Building a superpotential for the Debye-screened Cornell potential for bottomonium, one function at a time

In the continuum in three dimensions, H = −0.2∇² + V(r), in GeV and GeV⁻¹, for two quarks of mass 5, with V(r) = −0.5e^(−0.2r)/r + (1 − e^(−0.2r)). Bound the lowest level E with ℓ = 2 and with ℓ = 4 by factorizing H. Errors are relative to the binding energy below V(∞) = 1.

Bounds are rounded outwards (lower ones down, upper ones up). Errors come from the printed numbers, unless stated otherwise.

For ℓ = 2 and any φ(r), let A = d/dr − 3/r + φ. On reduced radial functions H = 0.2A†A + L, where L = V + 0.2(φ′ + 6φ/r − φ²), so E ≥ inf L (Barta), as A†A ≥ 0. If the solution of Au = 0 has a finite norm and energy, it gives the upper bound ⟨L⟩. Maximizing inf L is a convex problem. Of 27 candidate terms, each step adds the one that does best and can be rounded and proved in interval arithmetic, with near ties going to the shorter formula. A few of the others, picked by rank, are compared with it, using unrounded and uncertified optima. The tables give each step's bounds, L at a few radii, and the time to round and prove the lower bound. Errors are measured from the middle of the node count's interval.

1. Alone, a constant leaves an error of 7.0%. Using 1/(10 + r) instead would make it 1.6 times as large, and using e^(−0.1r) instead would make it 1.8 times as large. With φ = 1.1, L = 1.32/r + 0.758 − 0.5e^(−0.2r)/r − e^(−0.2r) ≥ 0.556, tightest at r ≈ 2.8. Here u = r³ exp(−1.1r).
2. Adding r e^(−0.1r) removes 96% of the error. That gain would be 97% as large with r e^(−0.01r²), 73% with r/√(25 + r²) and under 1% with 1/r. With φ = 0.53 + 0.2547r e^(−0.1r), L = 0.636/r + 0.94382 + 0.35658e^(−0.1r) − 0.0590904r e^(−0.1r) − 0.5e^(−0.2r)/r − e^(−0.2r) − 0.012974418r²e^(−0.2r) ≥ 0.5838, tightest at r ≈ 2.4 and 5.7. Here u = r³ exp(−0.53r + 25.47e^(−0.1r) + 2.547r e^(−0.1r)).
3. Adding r/√(4 + r²) removes 94% of the error. That gain would be 96% as large with r e^(−0.5r), 88% with 1/(2 + r) and under 1% with 1/r. With φ = 0.44 + 0.2322r e^(−0.1r) + 0.16464r/√(4 + r²), φ′ = 0.02322(10 − r)e^(−0.1r) + 0.65856/(4 + r²)^(3/2) and L ≥ 0.584862, tightest at r ≈ 1.6 and 4.0.
4. Adding r e^(−0.01r²) removes 79% of the error. That gain would be 58% as large with 1/(5 + r). With φ = 0.4383 + 0.295r e^(−0.1r) + 0.1277r/√(4 + r²) − 0.038968r e^(−0.01r²), φ′ = 0.0295(10 − r)e^(−0.1r) + 0.5108/(4 + r²)^(3/2) + 0.00077936(r² − 50)e^(−0.01r²) and L ≥ 0.584911, tightest at r ≈ 1.5, 2.8 and 4.9.

A validated node count gives 0.584923826 < E < 0.584923827.
step | lower | error | upper | error | L(1) | L(2.1) | L(3) | L(4.1) | L(6) | time
1 | 0.556 | 7.0% | 0.5894 | 1.1% | 0.850 | 0.573 | 0.558 | 0.586 | 0.652 | 9 ms
2 | 0.5838 | 0.27% | 0.584938 | 0.0034% | 0.6103 | 0.5840 | 0.5843 | 0.5846 | 0.5840 | 20 ms
3 | 0.584862 | 0.015% | 0.58492429 | 0.00011% | 0.585224 | 0.584863 | 0.584881 | 0.584864 | 0.58623 | 50 ms
4 | 0.584911 | 0.0031% | 0.5849238356 | 2.2×10⁻⁶% | 0.585269 | 0.584923 | 0.584912 | 0.584916 | 0.584952 | 90 ms

Refitting without one term multiplies the final unrounded error by ∞ (a constant), 22 (r e^(−0.1r)), 87 (r/√(4 + r²)) and 5.0 (r e^(−0.01r²)). At step 4 the dual optimum (uncertified), the lowest-energy distribution that these terms can't rule out, puts probabilities 0.12, 0.68 and 0.20 at r ≈ 1.43, 2.85 and 4.93. Its ⟨r⟩ ≈ 3.10 and ⟨V⟩ ≈ 0.344 compare with the true 3.10 and 0.345.

For ℓ = 4, L = V + 0.2(φ′ + 10φ/r − φ²).

1. Alone, a constant leaves an error of 8.6%. Using 1/(20 + r) instead would make it 1.5 times as large, and using e^(−0.05r) instead would make it 1.6 times as large. With φ = 1, L = 2/r + 0.8 − 0.5e^(−0.2r)/r − e^(−0.2r) ≥ 0.792, tightest at r ≈ 4.4. Here u = r⁵ exp(−r).
2. Adding r e^(−0.1r) removes 98% of the error. That gain would be 99% as large with r/(100 + r²). With φ = 0.37 + 0.2212r e^(−0.1r), L = 0.74/r + 0.97262 + 0.48664e^(−0.1r) − 0.0371616r e^(−0.1r) − 0.5e^(−0.2r)/r − e^(−0.2r) − 0.009785888r²e^(−0.2r) ≥ 0.80823, tightest at r ≈ 6.3. Here u = r⁵ exp(−0.37r + 22.12e^(−0.1r) + 2.212r e^(−0.1r)).
3. Adding 1/(2 + r) removes 54% of the error. That gain would be 80% as large with r/(100 + r²). With φ = 0.636 + 0.1697r e^(−0.1r) − 0.771/(2 + r), L = 1.272/r + 0.9191008 + 0.37334e^(−0.1r) − 0.04656568r e^(−0.1r) − 0.5e^(−0.2r)/r − e^(−0.2r) − 0.005759618r²e^(−0.2r) − 1.542/(r(2 + r)) + 0.1961424/(2 + r) + 0.05233548r e^(−0.1r)/(2 + r) + 0.0353118/(2 + r)² ≥ 0.80839, tightest at r ≈ 3.7 and 6.1.

A validated node count gives 0.80852464 < E < 0.80852465.
step | lower | error | upper | error | L(2) | L(3.8) | L(5.1) | L(6.6) | L(9) | time
1 | 0.792 | 8.6% | 0.8110 | 1.3% | 0.962 | 0.797 | 0.796 | 0.816 | 0.848 | 6 ms
2 | 0.80823 | 0.15% | 0.8085286 | 0.0021% | 0.81606 | 0.80829 | 0.80840 | 0.80825 | 0.81121 | 20 ms
3 | 0.80839 | 0.070% | 0.8085260 | 0.00071% | 0.81109 | 0.80840 | 0.80844 | 0.80843 | 0.81019 | 50 ms

At step 2 the dual optimum (uncertified), the lowest-energy distribution that these terms can't rule out, puts probabilities 0.41 and 0.59 at r ≈ 3.63 and 6.25. Its ⟨r⟩ ≈ 5.18 and ⟨V⟩ ≈ 0.592 compare with the true 5.19 and 0.592.

These factorizations alone put the excitation energy between 0.22346 and 0.22362.